Band bottom of a rectangular array of quantum dots with plane group p2mg

A particle in the infinite continuum has H = −∇²/(4π²) + V. The cell is spanned by perpendicular vectors of lengths 1 and 0.8. With centres in fractional coordinates, V = −1.5 in discs of radius 0.24 centred at (1/4, 0.2) and (3/4, 0.8); and V = 0 elsewhere. Bound its least energy E₀.

Bounds are rounded outwards (lower ones down, upper ones up), and each term in a sum's upper bound is rounded up. Percentage widths come from the printed numbers.

The discs fill f = 2×π×0.24²/0.8 ≈ 0.4524 of the cell. So ⟨V⟩ ≈ −0.6786, its variance is σ² ≈ 0.5574, and −1.5 ≤ E₀ ≤ −0.678. Wave vectors are listed in the reciprocal basis, so exp(2πi G·r) is periodic for integers G = (h, j), and |G|² = h² + 1.5625j². The ground state is periodic, and every wave but the constant has kinetic energy t = |G|² ≥ 1. Temple's bound is ⟨V⟩ − σ²/(1 − 1.5 − ⟨V⟩) ≥ −3.80, no better than min V. Capping all those t at 1 lowers H to 1 + V minus the projector on the constant. So E is a lower bound if 1 + V − E is positive, with harmonic mean at least 1. At E = −1.111 that mean is 1/(0.4524/0.611 + 0.5476/2.111) ≈ 1.0002.

The Fourier coefficients are V(G) = V f F S, where F = 2J₁(x)/x at x = 2π|G| × radius, and S is the mean of exp(−2πi G·r) over the centres. Let w sum |V(G)|² over a set of equivalent G, so that by Parseval the w total σ². Among the first shells, it vanishes for (1, 0) and (3, 0). Off the constant, H ≥ t − 1.5, so by the Schur complement any E below −0.5 with Σ w/(t − 1.5 − E) ≤ ⟨V⟩ − E is a lower bound. Try E = −0.901, with F and w calculated from unrounded values:

G | count | t | x | F | S | w | w/(t − 0.599) ≤
(0, 1) | 2 | 1.5625 | 1.88 | 0.617 | 0.309 | 0.03347 | 0.0348
(1, 1) | 4 | 2.5625 | 2.41 | 0.428 | −0.951 | 0.3059 | 0.1558
(2, 0) | 2 | 4 | 3.02 | 0.221 | −1 | 0.04494 | 0.0133
(2, 1) | 4 | 5.5625 | 3.56 | 0.064 | −0.309 | 0.000719 | 0.0002
(0, 2) | 2 | 6.25 | 3.77 | 0.013 | −0.809 | 0.000107 | 0.0001
(1, 2) | 4 | 7.25 | 4.06 | −0.044 | −0.588 | 0.00121 | 0.0002

The remaining 0.171, or 31% of σ², has t ≥ 10.25 and adds at most 0.0178. The total, 0.2222, is under ⟨V⟩ − E ≥ 0.2224, so E₀ ≥ −0.901, which beats −1.111.

In real space, cut out a disc of radius 0.296 around each dot, with a free (Neumann) wall, which can only lower the energy. These don't overlap, and H ≥ 0 between them. At E = −1.049 the radial solution J₀(qr) has q ≈ 4.2196, no node, and u′/u ≈ −2.467 at r = 0.24. The outer solution, with decay rate 6.435 and no slope at the wall, has the lower value −2.472 there. Joined, they make a positive u with Hu ≥ Eu, so E₀ ≥ −1.049, which is no better than −0.901.

Now keep all waves below t = Λ, and write [g] for a function's matrix in them. Schur's bound subtracts ([V²] − [V]²)/(Λ − 1.5 − E) from [V]. Capping the kinetic energy at Λ replaces [V] by [1/(Λ + V − E)]⁻¹ − Λ + E, since a positive g is at least [1/g]⁻¹. Either way, E is a lower bound if t plus that matrix has no eigenvalue below E.

waves | Λ | Ritz (upper) | Schur | capped | width/(⟨V⟩ − E₀) | time
1 | 1 | −0.67 | −1.35 | −1.12 | 282% | 3 ms
9 | 4 | −0.814 | −0.886 | −0.870 | 35% | 3 ms
23 | 10.25 | −0.832 | −0.848 | −0.847 | 9.4% | 3 ms
71 | 29 | −0.8374 | −0.8402 | −0.8402 | 1.8% | 8 ms
199 | 80.6 | −0.83826 | −0.83883 | −0.83883 | 0.36% | 40 ms
603 | 239 | −0.83841 | −0.83853 | −0.83853 | 0.075% | 0.5 s

So −0.83853 ≤ E₀ ≤ −0.83841. The table's percentages take ⟨V⟩ − E₀ as 0.15981. From 71 waves on, the width falls about as Λ^−1.5. The Ritz state has kinetic energy 0.15, and 66% of its weight in the discs, which fill 45%.

Second-order perturbation theory has Σw/t ≈ 0.0214 + 0.1194 + 0.0112 + 0.0001 + 2×10⁻⁵ + 0.0002, plus at most 0.0167. Its energy, in [−0.848, −0.830], isn't placed on either side of E₀ by these bounds.

At other strengths:

V scaled by | ⟨V⟩ | capped, one wave | E₀ from 199 waves
−1 | 0.679 | 0.309 | [0.5324, 0.5331]
0.25 | −0.170 | −0.205 | [−0.1798, −0.1797]
1 | −0.679 | −1.111 | [−0.83883, −0.83826]
4 | −2.714 | −5.495 | [−4.5564, −4.5516]